Ising three-leg ladder, with J₁, J₂, J₃, J₄ and h

Each cell of an infinite three-leg ladder has spins a, b and c, each ±1. A prime marks a spin of the previous cell. The energy is the sum over cells of w = J₁(ab + bc) + J₂(aa′ + cc′) + J₃bb′ + J₄(ac′ + ca′) − h(a + b + c). Bound the least energy per cell, E₀, over all sequences, for (J₁, J₂, J₃, J₄, h) = (−2, 1, 2, 1, 1), (7, 9, 6, 4, 17) and (7, 4, 2, −5, 1).

A sequence is a walk v → v′ on 8 states, the last cell, and w(x) is the cost of appending x. For any function u, u(v′) − u(v) telescopes, so E₀ ≥ min [w + u(v′) − u(v)] over all steps. Any cycle's mean cost is an upper bound, and the best u reaches the minimum mean cycle.

For (−2, 1, 2, 1, 1), no step is cheaper than appending +++ to −−−, so E₀ ≥ −4 − 2 − 2 − 2 − 3 = −13. Let fₖ(v) = min [w + fₖ₋₁(v′)], with f₀ = 0, be the least cost of k steps from v.

v | w(+++) | w(++−) | w(+−+) | w(+−−) | w(−++) | w(−+−) | w(−−+) | w(−−−) | f₁ | f₂ | f₃ | f₄
+++ | −1 | 1 | 5 | −1 | 1 | 3 | −1 | −7 | −7 | −20 | −27 | −40
++− | −5 | 1 | 1 | −1 | 1 | 7 | −1 | −3 | −5 | −16 | −25 | −36
+−+ | −5 | −3 | 9 | 3 | −3 | −1 | 3 | −3 | −5 | −16 | −25 | −36
+−− | −9 | −3 | 5 | 3 | −3 | 3 | 3 | 1 | −9 | −16 | −29 | −36
−++ | −5 | 1 | 1 | −1 | 1 | 7 | −1 | −3 | −5 | −16 | −25 | −36
−+− | −9 | 1 | −3 | −1 | 1 | 11 | −1 | 1 | −9 | −16 | −29 | −36
−−+ | −9 | −3 | 5 | 3 | −3 | 3 | 3 | 1 | −9 | −16 | −29 | −36
−−− | −13 | −3 | 1 | 3 | −3 | 7 | 3 | 5 | −13 | −20 | −33 | −40

Cutting the walk into free pieces of k steps gives E₀ ≥ min fₖ/k = −13, −10, −11, −10. Karp's algorithm finds the cycle (+++ −−−), which gives E₀ ≤ −10, leaving gaps of 14%, 0, 4.8%, 0. Gaps are relative to the full range of the energy per cell, from the minimum to the maximum mean cycle, 21. Take u = min [fₖ + 10k] over k = 0 to 4. Then no excess Δ = w + u(v′) − u(v) + 10 is negative:

v | u | Δ(+++) | Δ(++−) | Δ(+−+) | Δ(+−−) | Δ(−++) | Δ(−+−) | Δ(−−+) | Δ(−−−)
+++ | 0 | 9 | 11 | 15 | 9 | 11 | 13 | 9 | 0
++− | 0 | 5 | 11 | 11 | 9 | 11 | 17 | 9 | 4
+−+ | 0 | 5 | 7 | 19 | 13 | 7 | 9 | 13 | 4
+−− | 0 | 1 | 7 | 15 | 13 | 7 | 13 | 13 | 8
−++ | 0 | 5 | 11 | 11 | 9 | 11 | 17 | 9 | 4
−+− | 0 | 1 | 11 | 7 | 9 | 11 | 21 | 9 | 8
−−+ | 0 | 1 | 7 | 15 | 13 | 7 | 13 | 13 | 8
−−− | −3 | 0 | 10 | 14 | 16 | 10 | 20 | 16 | 15

Δ vanishes along −−− → +++ → −−−, which repeats (+++ −−−), so E₀ = 2J₁ − 2J₂ − J₃ − 2J₄ = −10. No other cycle ties. A cheapest fault, …(+++ −−−) +++ +++ −−− (+++ −−−)…, pays 9 on +++ → +++. Now vary h ≥ 0 alone. As E₀ is concave, certificates at the crossings and limits (not shown) prove the whole table.

a ground state | E₀ | range
(+++ −−−) | −10 | 0 ≤ h ≤ 4
(+++) | 2 − 3h | h ≥ 4

For (7, 9, 6, 4, 17), no step is cheaper than appending +++ to −−−, so E₀ ≥ 14 − 18 − 6 − 8 − 51 = −69.

v | w(+++) | w(++−) | w(+−+) | w(+−−) | w(−++) | w(−+−) | w(−−+) | w(−−−) | f₁ | f₂ | f₃ | f₄
+++ | −5 | −11 | −11 | 11 | −11 | −17 | 11 | 33 | −17 | −80 | −109 | −172
++− | −31 | −1 | −37 | 21 | −21 | 9 | 1 | 59 | −37 | −66 | −129 | −158
+−+ | −17 | −23 | 1 | 23 | −23 | −29 | 23 | 45 | −29 | −92 | −121 | −184
+−− | −43 | −13 | −25 | 33 | −33 | −3 | 13 | 71 | −43 | −70 | −123 | −162
−++ | −31 | −21 | −37 | 1 | −1 | 9 | 21 | 59 | −37 | −66 | −129 | −158
−+− | −57 | −11 | −63 | 11 | −11 | 35 | 11 | 85 | −63 | −92 | −155 | −184
−−+ | −43 | −33 | −25 | 13 | −13 | −3 | 33 | 71 | −43 | −70 | −123 | −162
−−− | −69 | −23 | −51 | 23 | −23 | 23 | 23 | 97 | −69 | −86 | −149 | −178

So E₀ ≥ min fₖ/k = −69, −46, −155/3, −46. Karp's algorithm finds the cycle (+−+ −+−), which gives E₀ ≤ −46, leaving gaps of 16%, 0, 4.0%, 0. Gaps are relative to the full range, 143. Take u = min [fₖ + 46k] over k = 0 to 4. Then no excess Δ = w + u(v′) − u(v) + 46 is negative:

v | u | Δ(+++) | Δ(++−) | Δ(+−+) | Δ(+−−) | Δ(−++) | Δ(−+−) | Δ(−−+) | Δ(−−−)
+++ | 0 | 41 | 35 | 35 | 57 | 35 | 12 | 57 | 56
++− | 0 | 15 | 45 | 9 | 67 | 25 | 38 | 47 | 82
+−+ | 0 | 29 | 23 | 47 | 69 | 23 | 0 | 69 | 68
+−− | 0 | 3 | 33 | 21 | 79 | 13 | 26 | 59 | 94
−++ | 0 | 15 | 25 | 9 | 47 | 45 | 38 | 67 | 82
−+− | −17 | 6 | 52 | 0 | 74 | 52 | 81 | 74 | 125
−−+ | 0 | 3 | 13 | 21 | 59 | 33 | 26 | 79 | 94
−−− | −23 | 0 | 46 | 18 | 92 | 46 | 75 | 92 | 143

Δ vanishes along −+− → +−+ → −+−, which repeats (+−+ −+−), so E₀ = −2J₁ − 2J₂ − J₃ − 2J₄ = −46. No other cycle ties. A cheapest fault, …(+−+ −+−) +++ −+− (+−+ −+−)…, pays 6 on −+− → +++ and 12 on +++ → −+−, or 18 in all. Now vary h ≥ 0 alone.

a ground state | E₀ | range
(+−+ −+−) | −46 | 0 ≤ h ≤ 26
(+++ −+−) | −20 − h | 26 ≤ h ≤ 33
(+++) | 46 − 3h | h ≥ 33

For (7, 4, 2, −5, 1), no step is cheaper than appending −++ to +−−, so E₀ ≥ −8 − 2 − 10 − 1 = −21.

v | w(+++) | w(++−) | w(+−+) | w(+−−) | w(−++) | w(−+−) | w(−−+) | w(−−−) | f₁ | f₂ | f₃ | f₄
+++ | 11 | 1 | −19 | −1 | 1 | −9 | −1 | 17 | −19 | −34 | −49 | −64
++− | 13 | 19 | −17 | 17 | −17 | −11 | −19 | 15 | −19 | −40 | −59 | −80
+−+ | 7 | −3 | −15 | 3 | −3 | −13 | 3 | 21 | −15 | −30 | −45 | −62
+−− | 9 | 15 | −13 | 21 | −21 | −15 | −15 | 19 | −21 | −40 | −61 | −80
−++ | 13 | −17 | −17 | −19 | 19 | −11 | 17 | 15 | −19 | −40 | −59 | −80
−+− | 15 | 1 | −15 | −1 | 1 | −13 | −1 | 13 | −15 | −30 | −45 | −62
−−+ | 9 | −21 | −13 | −15 | 15 | −15 | 21 | 19 | −21 | −40 | −61 | −80
−−− | 11 | −3 | −11 | 3 | −3 | −17 | 3 | 17 | −17 | −32 | −47 | −62

So E₀ ≥ min fₖ/k = −21, −20, −61/3, −20. Karp's algorithm finds the cycle (++− −−+), which gives E₀ ≤ −20, leaving gaps of 2.4%, 0, 0.81%, 0. Gaps are relative to the full range, 41. Take u = min [fₖ + 20k] over k = 0 to 4. Then no excess Δ = w + u(v′) − u(v) + 20 is negative:

v | u | Δ(+++) | Δ(++−) | Δ(+−+) | Δ(+−−) | Δ(−++) | Δ(−+−) | Δ(−−+) | Δ(−−−)
+++ | 0 | 31 | 21 | 1 | 18 | 21 | 11 | 18 | 37
++− | 0 | 33 | 39 | 3 | 36 | 3 | 9 | 0 | 35
+−+ | 0 | 27 | 17 | 5 | 22 | 17 | 7 | 22 | 41
+−− | −1 | 30 | 36 | 8 | 41 | 0 | 6 | 5 | 40
−++ | 0 | 33 | 3 | 3 | 0 | 39 | 9 | 36 | 35
−+− | 0 | 35 | 21 | 5 | 18 | 21 | 7 | 18 | 33
−−+ | −1 | 30 | 0 | 8 | 5 | 36 | 6 | 41 | 40
−−− | 0 | 31 | 17 | 9 | 22 | 17 | 3 | 22 | 37

Δ vanishes along −−+ → ++− → −−+, which repeats (++− −−+), so E₀ = 2J₄ − 2J₂ − J₃ = −20. The only other such cycle, (+−− −++), shares no state with it, so there is no residual entropy. Now vary h ≥ 0 alone.

a ground state | E₀ | range
(++− −−+) | −20 | 0 ≤ h ≤ 4
(++− −++) | −16 − h | 4 ≤ h ≤ 12
(+++ +−+) | −4 − 2h | 12 ≤ h ≤ 18
(+++) | 14 − 3h | h ≥ 18